Extinction rate of a population with one-way infection, drift and death by isolation

Each site of an infinite chain is empty (0) or holds a particle (1). Strings of adjacent sites change as follows:
1 → 0 at rate 1
10 → 11 at rate 0.5
01 → 10 at rate 0.75
010 → 000 at rate 0.25
Bound the gap α above the empty state: the supremum of the rates at which the mean particle number decays exponentially from every finite start.

Bounds are rounded outwards (lower ones down, upper ones up). Percentages come from the printed bounds.

Let [w] count the occurrences of a pattern w, with * for any site, and let a prime denote the expected rate of change. Empty sites can be eliminated, as in [10] = [1] − [11]. Then
[1]′ = −0.75[1] − 0.25[111]

Lower bounds. These equations need not close. It is enough to find a combination F, at least a multiple of the particle number, with F′ ≤ −γF in every finite configuration; then α ≥ γ.
- F = [1] has F′ = −0.75[1] − 0.25[111]. On the configurations 1, 11, 101, 111, 1001, 1011, 1101, 1111, −F′/F is 0.75, 0.75, 0.75, 0.83, 0.75, 0.75, 0.75, 0.88. In general −F′ − 0.75F = 0.25[111] ≥ 0, so α ≥ 0.75.

Upper bounds. Ending the process once its particles span more than 3 sites only speeds the decay. The shapes 1, 11, 101, 111 then have the generator G = [[−1.75,0.5,0,0], [2,−3.25,0.75,0.5], [2.5,0.75,−5,0.5], [0,2,1,−4.25]]. The vector f = (16, 24, 17, 20) has −Gf = (16, 23.25, 17, 20) ≤ 1.00f, so α ≤ 1.00. Widths 2, 4, 6, 9, 12 with f optimized give 1.25, 0.875, 0.791, 0.7661, 0.76305 (the last in 4 s).

An F with F′ ≥ −γF likewise gives α ≤ γ. Linear programs over the patterns up to each length, verified in integers, give:
length | α ≥ | α ≤ | seconds
1 | 0.750 | 1.00 | 0.2
2 | 0.750 | 0.904 | 0.2
3 | 0.7603 | 0.804 | 0.2
4 | 0.76220 | 0.779 | 0.2
5 | 0.76255 | 0.7696 | 0.3
6 | 0.76261 | 0.7658 | 0.6
8 | 0.76263 | 0.76334 | 9.6

So 0.76263 ≤ α ≤ 0.76305, a width of 0.055% of the upper bound. Counts of single sites reach 98% of the upper bound.